Classical Heisenberg spins on the ABC-stacked triangular lattice, with J₁, J₂, J₃ and J₅

The infinite ABC-stacked triangular lattice consists of the integer points (x, y, z) with x − y ≡ z mod 3, with metric R² = x² + xy + y² + 4z². Each site has a classical unit vector S in three dimensions, and H = Σ J Sᵢ·Sⱼ, counting each pair once, with couplings labelled by symmetry class.

class | R² | example | pairs per site
1 | 3 | (0,0,0) to (1,1,0) | 3
2 | 5 | (0,0,0) to (1,0,1) | 3
3 | 8 | (0,0,0) to (0,2,1) | 3
5 | 11 | (0,0,0) to (2,1,1) | 6

Bound the ground-state energy per site, E₀, for (J₁, J₂, J₃, J₅) = (6, 2, 2, 1), (8, 5, 2, 1), (10, −7, 7, 4) and (−20, −5, 1, −5).

Decimal bounds are rounded outwards (lower ones down, upper ones up). The field that saturates the spins is rounded up, and gaps come from the printed bounds.

The Luttinger–Tisza method relaxes |S| = 1 on every site to ⟨|S|²⟩ = 1 on average. The energy is then a quadratic form in Fourier modes, so E₀ ≥ min λ(k), where λ is Λ = ½ Σ J e^(ik·r), summed over the separations r. Here k·r = ux + vy + wz.
Λ = J₁(cos(2u−v) + cos(u+v) + cos(u−2v)) + J₂(cos(u+w) + cos(u−v−w) + cos(v−w)) + J₃(cos(2u−w) + cos(2u−2v+w) + cos(2v+w)) + J₅(cos(3u−v+w) + cos(3u−2v−w) + cos(2u+v+w) + cos(2u−3v−w) + cos(u+2v−w) + cos(u−3v+w))

Symmetric points of the zone give:
k₁ = (0°, 0°, 0°): 3J₁ + 3J₂ + 3J₃ + 6J₅
k₂ = (0°, 0°, 180°): 3J₁ − 3J₂ − 3J₃ − 6J₅
k₃ = (−60°, 60°, 60°): J₂ + 2J₅ − J₁ − 3J₃
k₄ = (60°, −60°, 120°): 3J₃ − J₁ − J₂ − 2J₅

For (6, 2, 2, 1), in terms of each class's mean C = ⟨Sᵢ·Sⱼ⟩, the energy per site is E = 18C₁ + 6C₂ + 6C₃ + 6C₅ ≥ −36. A squared sum of the spins a, b, c, … of a cluster is never negative, and averaging it over the cluster's symmetry images constrains these means. Brackets give the classes of its pairs. Elaborate squares can do better than simple ones, but are listed only where they match the best bound from λ.
On the 6-site cluster a (0,0,0), b (1,1,0), c (−1,2,0), d (1,0,1), e (2,1,1), f (0,2,1) [ab, ac, bc, de, df, ef in class 1; ad, bd, be, bf, cf in 2; af, cd in 3; ae, ce in 5], ⟨|a + b + c + d + e + f|²⟩ = 6 + 12C₁ + 10C₂ + 4C₃ + 4C₅, so L₁ = 3 + 6C₁ + 5C₂ + 2C₃ + 2C₅ ≥ 0.
On the tetrahedron a (2,−1,0), b (0,0,0), c (1,1,0), d (1,0,1) [ab, ac, bc in 1; ad, bd, cd in 2], ⟨|a + b + c − d|²⟩ = 4 + 6C₁ − 6C₂, so L₂ = 2 + 3C₁ − 3C₂ ≥ 0.
On a (2,−1,0), b (0,0,0), c (1,1,0), d (2,1,1), e (0,2,1) [ab, ac, bc, de in 1; cd, ce in 2; ad, be in 3; ae, bd in 5], L₃ = ⟨|a + b + c + d + e|²⟩ = 5 + 8C₁ + 4C₂ + 4C₃ + 4C₅ ≥ 0. So E + 21/2 = (6/5)L₁ + (6/5)L₂ + (9/10)L₃ ≥ 0.
In floating point, λ = 36, 0, −8, −4 at the symmetric points. The least found is −9.6569, at k = (115.2°, 11.5°, 40.1°). A grid of N steps along each reciprocal period misses at most B(2π/N)²/8, where B sums bounds on Λ's second derivatives in those phases. With B = 78, the grids N = 8, 64, 1024 (refined only where needed, in interval arithmetic) each have the least λ = −9.6569, and so prove E₀ ≥ −15.7, −9.751, −9.6573, in 2 s.
Coplanar spins at azimuth k·r on the site at r, with k = (107°, 0°, 0°), all at polar angle 90° (as whenever none is given), have C = (−0.47126, 0.13842, −0.21936, −0.11475) and E ≤ −9.6568. So −9.6573 ≤ E₀ ≤ −9.6568. Relative to the size of the upper bound, the gaps were 273% (bonds), 8.7% (squares) and 0.0052% (Luttinger–Tisza, all from the grid and rounding). The lower bound used only ⟨|S|²⟩ = 1, so it holds for every mode. The uniform mode has eigenvalue 36, so at magnetization M, E ≥ −9.6573 + 45.6573M², and a field h ≥ 91.32, which adds −hM, saturates the spins.

For (8, 5, 2, 1), E = 24C₁ + 15C₂ + 6C₃ + 6C₅ ≥ −51.
On (2,−1,0), (0,0,0), (1,1,0) [all pairs in class 1], ⟨|a + b + c|²⟩ = 3 + 6C₁, so L₄ = 1 + 2C₁ ≥ 0. So E + 12 = 3L₁ + 3L₄ ≥ 0.
Here λ = 51, −3, −7, −9 at the symmetric points. A numerical search suggests the line k = (180° + 2q, 0, −q). Along it, with t = cos q, λ = −64t⁷ + 144t⁵ + 64t⁴ − 108t³ − 96t² + 27t + 24, which is least at t = 0.8660. The least found is −12, at k = (120°, 0°, 30°).
Coplanar spins with k = (120°, 0°, 0°) have C = (−1/2, 0, 0, 0) and E = −12. So E₀ = −12. The gaps were 325% (bonds) and 0 (squares).

For (10, −7, 7, 4), E = 30C₁ − 21C₂ + 21C₃ + 24C₅ ≥ −96.
On the rectangle a (2,−1,0), b (0,0,0), c (2,1,1), d (0,2,1) [ab, cd in 1; ac, bd in 3; ad, bc in 5], ⟨|a + b + c + d|²⟩ = 4 + 4C₁ + 4C₃ + 4C₅, so L₅ = 1 + C₁ + C₃ + C₅ ≥ 0.
On the sites of L₃, L₆ = ⟨|a + b − c + d + e|²⟩ = 5 − 4C₂ + 4C₃ + 4C₅ ≥ 0.
On the octahedron a (0,0,0), b (1,1,0), c (−1,2,0), d (1,0,1), e (−1,1,1), f (0,2,1) [ab, ac, bc, de, df, ef in 1; ad, ae, bd, bf, ce, cf in 2; af, be, cd in 3], ⟨|d + e + f − a − b − c|²⟩ = 6 + 12C₁ − 12C₂ − 6C₃, so L₇ = 1 + 2C₁ − 2C₂ − C₃ ≥ 0. So E + 271/8 = (5/2)L₂ + (33/2)L₅ + (15/8)L₆ + 3L₇ ≥ 0.
Here λ = 54, 6, −30, 10 at the symmetric points. A numerical search suggests the line k = (q, 0, 0). Along it, with t = cos q, λ = 32t³ + 64t² − 10t − 32, which is least at t = 0.0740. The least found is −32.3766, at k = (85.8°, 0°, 0°). With B = 242, the grids N = 8, 64, 8192 have the least λ = −32, −32.3352, −32.37657, and so prove E₀ ≥ −50.7, −32.63, −32.3766, in 0.3 s.
Coplanar spins with k = (85.8°, 0°, 0°) have C = (−0.280932, 0.382159, −0.326182, −0.378059) and E ≤ −32.3765. So −32.3766 ≤ E₀ ≤ −32.3765. The gaps were 197% (bonds), 4.6% (squares) and 0.00031% (Luttinger–Tisza, all from the grid and rounding).

For (−20, −5, 1, −5), E = −60C₁ − 15C₂ + 3C₃ − 30C₅ ≥ −108.
On (0,0,0), (2,1,1), (0,2,1) [bc in 1; ac in 3; ab in 5], ⟨|2b − a − c|²⟩ = 6 − 4C₁ + 2C₃ − 4C₅, so L₈ = 3 − 2C₁ + C₃ − 2C₅ ≥ 0. So E + 102 = 3L₈ + 54(1 − C₁) + 15(1 − C₂) + 24(1 − C₅) ≥ 0.
Here λ = −102, −18, 2, 38 at the symmetric points. The least found is −102, at k₁.
Collinear spins with k = (0°, 0°, 0°) have C = (1, 1, 1, 1) and E = −102. So E₀ = −102. The gaps were 5.9% (bonds) and 0 (squares).